Moment hierarchy for the mixed-spin (5/2, 1/2) Heisenberg model on the pendant-spin star lattice, J = (0.6, 1, 0.4)

Spins 5/2 (A sites) and 1/2 (B sites) sit on the infinite star lattice with one extra site hanging from every site. Its 2D cell has twelve sites (A1 to A6, B1 to B6), and A6(0,−1) is A6 shifted by (0,−1) cells. Each cell's 15 bonds form three symmetry classes:
class 1, J₁ = 0.6: A1–A2, A1–A4, A2–A4, A3–A5, A3–A6, A5–A6 (making triangles)
class 2, J₂ = 1: A1–A6(0,−1), A2–A3, A4–A5(−1,0) (making dimers)
class 3, J₃ = 0.4: A1–B3, A2–B1, A3–B2, A4–B4, A5–B5, A6–B6 (to the pendant sites, making dimers)
H = Σ J Sᵢ·Sⱼ counts each bond once, with ħ = 1. Bound the ground-state energy per site, e.

Bounds and proved ranges are rounded outwards (lower ends down, upper ends up), and a tiny safety margin can shift even round values. Gaps and percentages come from the printed numbers.

Let c₁, c₂, c₃ be the means of ⟨S·S⟩ over each class. Then e = 0.3 c₁ + 0.25 c₂ + 0.2 c₃. Adding angular momenta shows c₂ ≥ −35/4 on a bond, c₂ + c₃ ≥ −10 on a two-arm star (A1, B3, A6(0,−1)) and 3c₁ ≥ −51/4 on a triangle (A1, A2, A4). Multiplying by 0.05, 0.2 and 0.1 and summing gives e ≥ −3.7125.

Any state bounds e from above. These repeat a unit along the given cell vectors, perhaps with commuting or disjoint gates on top, so that interval arithmetic can evaluate them on the infinite lattice.
optimized unit | repeated by | e ≤
twelve unentangled spins | (1,0) (0,1) | −2.75 + 10⁻⁶
twelve spins with 15 commuting gates exp(−iθSᶻSᶻ), one a bond, in local axes | (1,0) (0,1) | −3.0375
four 4-site and eight 1-site clusters | (1,0) (1,−2) | −3.0081
two 4-site and four 1-site clusters joined by two 2-site gates | (1,0) (0,1) | −3.0484

The matrix ⟨P†Q⟩ over any list of operators is positive semidefinite in every state. A ground state averaged over symmetries keeps its energy, so entries can be equated under translations and 12 point operations, and many vanish or coincide by spin symmetries and time reversal. Optimizing over the remaining entries, or moments, is a semidefinite program, whose dual certificate is verified in interval arithmetic. Lists are centred on A1 and B1, with 1 included, and reach is the sum of an operator's sites' distances from the centre, in bonds. For example, with A1, A2, A6(0,−1) as sites 0 to 2, the matrix's real part, summed over components, includes
P \ Q | S₀ | S₁ | S₂ | iS₀×S₁ | iS₀×S₂
S₀ | 35/4 | c₁ | c₂ | −c₁ | −c₂
S₁ | c₁ | 35/4 | ⟨S₁·S₂⟩ | c₁ | 0
S₂ | c₂ | ⟨S₁·S₂⟩ | 35/4 | 0 | c₂
iS₀×S₁ | −c₁ | c₁ | 0 | 1225/16 − c₁ − ⟨(S₀·S₁)²⟩ | (35/4)⟨S₁·S₂⟩ − Re⟨(S₀·S₁)(S₀·S₂)⟩
iS₀×S₂ | −c₂ | 0 | c₂ | (35/4)⟨S₁·S₂⟩ − Re⟨(S₀·S₁)(S₀·S₂)⟩ | 1225/16 − c₂ − ⟨(S₀·S₂)²⟩

rung | operators added (how many at each centre) | moments | e ≥ | relative gap to −3.0484 | uncertified c₁, c₂, c₃ | seconds
1 | Sᵢ to reach 1 (5+2) | 6 | −4.0124 | 32% | −4.38, −8.75, −2.56 | <0.1
2 | Sᵢ to reach 5 (56+36) | 124 | −4.0124 | 32% | −4.38, −8.75, −2.56 | <0.1
3 | Sᵢ·Sⱼ on bonds to reach 6 (25+13) | 182 | −3.8501 | 26% | −4.38, −8.75, −1.75 | <0.1
4 | Sᵢ×Sⱼ on bonds to reach 8 (41+25) | 383 | −3.2720 | 7.3% | −3.50, −7.69, −1.50 | 0.3
5 | rank-2 SᵢSⱼ on bonds to reach 6 (25+13) | 383 | −3.2720 | 7.3% | −3.50, −7.69, −1.50 | 0.3
6 | products of spins two steps apart to reach 3 (48+9) | 776 | −3.2499 | 6.6% | −3.47, −7.65, −1.48 | 0.7
7 | three-spin products to reach 3 (52+12) | 1351 | −3.2227 | 5.7% | −3.38, −7.65, −1.47 | 2
8 | Sᵢ×Sⱼ on bonds to reach 11 (93+61); products of spins two steps apart to reach 7 (186+102); three-spin products to reach 6 (128+52) | 4482 | −3.2155 | 5.5% | −3.37, −7.64, −1.47 | 48
Rank 2 is the symmetric traceless part of the tensor product, and pairs two steps apart get all three products. Three-spin products live on connected triples, as Sᵢ(Sⱼ·Sₖ) and Sᵢ·(Sⱼ×Sₖ). The levels of a two-arm star require c₂ + c₃ ≥ −10, but rungs 1, 2 and 3 have −11.31, −11.31 and −10.50. Rung 4 has −9.19.

Starting from rung 7's −3.2227, each group of operators is either dropped or extended by one shell, and the extensions' gains were used to choose rung 8:
operators | e ≥ if dropped | next reach (how many) | moments | e ≥ if extended
Sᵢ | −3.2370 | 6 (82+56) | 1628 | −3.2225
Sᵢ·Sⱼ on bonds | −3.2270 | 7 (39+23) | 1443 | −3.2226
Sᵢ×Sⱼ on bonds | −3.2555 | 9 (61+39) | 1596 | −3.2213
rank-2 SᵢSⱼ on bonds | −3.2227 | 7 (39+23) | 1443 | −3.2227
products of spins two steps apart | −3.2265 | 4 (90+36) | 1677 | −3.2208
three-spin products | −3.2499 | 4 (68+12) | 1516 | −3.2221
Dropping Sᵢ×Sⱼ on bonds costs most, 0.0328 or 19% of that rung's gap. Of the extensions that were run, that of products of spins two steps apart gains most, 0.0019 or 1.1% of that rung's gap. Adding Sᵢ·Sⱼ on bonds gained 0.1623 at first, but only 0.0043 of that is lost by dropping them now.

Rung 8 raises the −3.7125 worked out above to −3.2155, with a separate certificate that isn't printed. So −3.2155 ≤ e ≤ −3.0484, which is 0.2984 to 0.4655 below the unentangled state's −2.75. Minimizing and maximizing a mean under rung 7 and e ≤ −3.0484 bounds it too.
symmetry-averaged mean | rung 8, uncertified | best trial state | proved range
c₁ | −3.369 | −3.049 | −3.946 to −2.274
c₂ | −7.640 | −7.551 | −8.368 to −6.263
c₃ | −1.473 | −1.231 | ≤ −0.355
S·S on A1–B1 (2 steps) | 0.616 | not run | −0.083 to 0.706
S·S on A1–B6(0,−1) (2 steps) | 1.222 | not run | ≥ 0.168 (valid, but the solve stopped short)
S·S on A1–B2 (3 steps) | −0.602 | not run | −0.953 to 0.211
S·S on A1–B2(0,−1) (3 steps) | −0.616 | not run | not run
S·S on A1–B5 (4 steps) | 0.266 | not run | not run

At other values of J₁, rung 7 and a state with commuting gates, its repeating unit and angles chosen afresh for each row, give these bounds, beside the rung's uncertified means:
J₁ | e ≥ | e ≤ | relative gap | c₁ | c₂ | c₃ | S·S on A1–B1
0 | −2.4177 | −2.1556 | 12% | 0.00 | −8.37 | −1.62 | 0.00
0.2 | −2.6012 | −2.4259 | 7.2% | −2.66 | −8.12 | −1.53 | 0.55
0.4 | −2.8951 | −2.7226 | 6.3% | −3.15 | −7.86 | −1.50 | 0.61
0.8 | −3.5685 | −3.3652 | 6.0% | −3.53 | −7.47 | −1.45 | 0.63
1 | −3.9265 | −3.7023 | 6.1% | −3.63 | −7.31 | −1.43 | 0.63
1.4 | −4.6665 | −4.3958 | 6.2% | −3.76 | −7.01 | −1.40 | 0.62